Cutting a C₉H₉ radical with one pentagon into fragments: lower bounds in the extended Hubbard model

The molecule is C₉H₉, with the SMILES [CH2]C1=CC(=C)C(C=C)=C1. Its nine carbons, numbered in that order, have one π orbital each, and the nine bonds are 1–2–3–4–5, 6–7–8, 2–9, 4–6 and 6–9. The Hamiltonian is H = −t Σ hᵢⱼ + U Σ nᵢ↑nᵢ↓ + V Σ (nᵢ − 1)(nⱼ − 1), where hᵢⱼ = Σσ (c†ᵢσ cⱼσ + h.c.) hops along a bond. Here t = 1, U = 4 and V = 1 on the bonds, so energies are in units of t.

We bound E₀, the lowest energy of this finite lattice model with nine π electrons, using interacting pieces of at most six atoms.

Bounds are rounded outwards (lower ones down, upper ones up). Gaps and percentages come from the printed numbers.

From above, the best determinant found gives −4.801 and a Lanczos vector of spin 1/2 over 15,876 determinants gives E₀ ≤ −5.771, with a hopping energy of −9.05. For a lower bound, put xᵢ = nᵢ − 1 and qᵢ = xᵢ²/2. Since Σxᵢ = 0, the on-site terms equal 4Σqᵢ, and any multiple μΣxᵢ can be subtracted. If H is cut into pieces, E₀ is at least the sum of their lowest eigenvalues, each taken over all electron numbers N and spins S (Anderson's bound).

Start with the stars (an atom and its neighbours). A piece that lies inside a larger one is dropped. Each term is shared equally among those of the six pieces that contain it. Here μ = 0.

piece | how many | N, S | energy ≥
−h₁₂ − (1/2)(h₂₃ + h₂₉) + 4q₁ + (4/3)(q₂ + q₃ + q₉) + x₁x₂ + (1/2)(x₂x₃ + x₂x₉) | 1 | 4, 1 | −1.67402
−(1/2)(h₂₃ + h₃₄) + (4/3)(q₂ + q₃ + q₄) + (1/2)(x₂x₃ + x₃x₄) | 1 | 3, 1/2 | −0.95531
−(1/2)(h₂₉ + h₆₉) + (4/3)(q₂ + q₉) + q₆ + (1/2)(x₂x₉ + x₆x₉) | 1 | 3, 1/2 | −0.99479
−(1/2)(h₃₄ + h₄₆) − h₄₅ + (4/3)(q₃ + q₄) + 4q₅ + q₆ + (1/2)(x₃x₄ + x₄x₆) + x₄x₅ | 1 | 4, 1 | −1.69204
−(1/2)(h₄₆ + h₆₇ + h₆₉) + (4/3)(q₄ + q₉) + q₆ + 2q₇ + (1/2)(x₄x₆ + x₆x₇ + x₆x₉) | 1 | 4, 1 | −1.22831
−(1/2)h₆₇ − h₇₈ + q₆ + 2q₇ + 4q₈ + (1/2)x₆x₇ + x₇x₈ | 1 | 3, 1/2 | −1.40422

So E₀ ≥ −1.67402 − 0.95531 − 0.99479 − 1.69204 − 1.22831 − 1.40422 = −7.94869. The pieces' ground states disagree: ⟨h₃₄⟩ is 0.75 in {3, 4, 5, 6} but 1.31 in {2, 3, 4} (the trial state has 0.90), and ⟨q₆⟩ is 0.050 in {6, 7, 8} but 0.204 in {4, 6, 7, 9} (the trial state has 0.145). Moving a little of a term to the piece where it contributes the higher energy raises the sum.

The next table tunes the shares, then adds a free-electron piece that spans the whole graph (its minimum is −Σ|one-electron levels|), and then lets overlapping pieces trade terms Sᵢ·Sⱼ, xᵢxⱼ and longer hops that cancel in the sum. Each entry has its own tuned μ. A linking piece is a bond that those rings miss, with its neighbours if that makes at most six.

pieces | how many | atoms in each | equal | tuned | free piece | trades | gap/hopping energy | seconds
bonds | 9 | 2 | −14.215 | −14.055 | −9.427 | −9.427 | 40% | 2.5
stars | 6 | 3–4 | −7.949 | −6.627 | −6.627 | −6.546 | 8.6% | 2.9
connected triples | 12 | 3 | −9.112 | −7.986 | −7.656 | −7.566 | 20% | 3.5
pentagons with linking pieces | 4 | 4–5 | −7.214 | −6.346 | −6.346 | −6.261 | 5.4% | 3.5
connected sets of four | 17 | 4 | −9.066 | −6.622 | −6.622 | −6.366 | 6.6% | 18
bonds with all their neighbours | 6 | 5–6 | −7.882 | −6.359 | −6.359 | −6.061 | 3.2% | 15

For the bonds with all their neighbours, the three steps remove 72%, 0% and 14% of the equal shares' gap.

Here is a whole certificate on the pentagons with linking pieces, with the shares from the column “tuned” rounded. Here μ = −0.13. A piece's slack is its mean in the trial state less its bound.

piece | copies | N, S | energy ≥ | slack
−h₁₂ − 0.59h₂₃ − 0.52h₂₉ + 4q₁ + 3.59q₂ + 0.15q₃ + 0.13x₁ + 0.01x₂ + x₁x₂ + 0.4x₂x₃ + 0.52x₂x₉ | 1 | 3, 1/2 | −1.529 | 0.108
−0.41h₂₃ − 0.48h₂₉ − 0.34h₃₄ − 0.33h₄₆ − 0.51h₆₉ + 0.41q₂ + 3.67q₃ + 0.21q₄ + 0.6q₆ + 3.44q₉ + 0.12x₂ + 0.14x₃ + 0.13x₄ + 0.18x₆ + 0.15x₉ + 0.6x₂x₃ + 0.48x₂x₉ + 0.73x₃x₄ − 0.26x₄x₆ + 0.54x₆x₉ | 1 | 5, 1/2 | −1.345 | 0.260
−0.66h₃₄ − h₄₅ − 0.4h₄₆ + 0.18q₃ + 3.74q₄ + 4q₅ + 0.04q₆ − 0.01x₃ + 0.13x₅ + 0.27x₃x₄ + x₄x₅ + 0.68x₄x₆ | 1 | 3, 1/2 | −1.469 | 0.098
−0.27h₄₆ − (h₆₇ + h₇₈) − 0.49h₆₉ + 0.05q₄ + 3.36q₆ + 4(q₇ + q₈) + 0.56q₉ − 0.05x₆ + 0.13(x₇ + x₈) − 0.02x₉ + 0.58x₄x₆ + x₆x₇ + x₇x₈ + 0.46x₆x₉ | 1 | 4, 0 | −2.011 | 0.116

So E₀ ≥ −1.529 − 1.345 − 1.469 − 2.011 = −6.354. The slacks add up to 0.582, which is this certificate's gap up to rounding, and 45% of that lies in the piece on {2, 3, 4, 6, 9}. The best entry in the table of all the cuts gives −6.061 ≤ E₀ ≤ −5.771.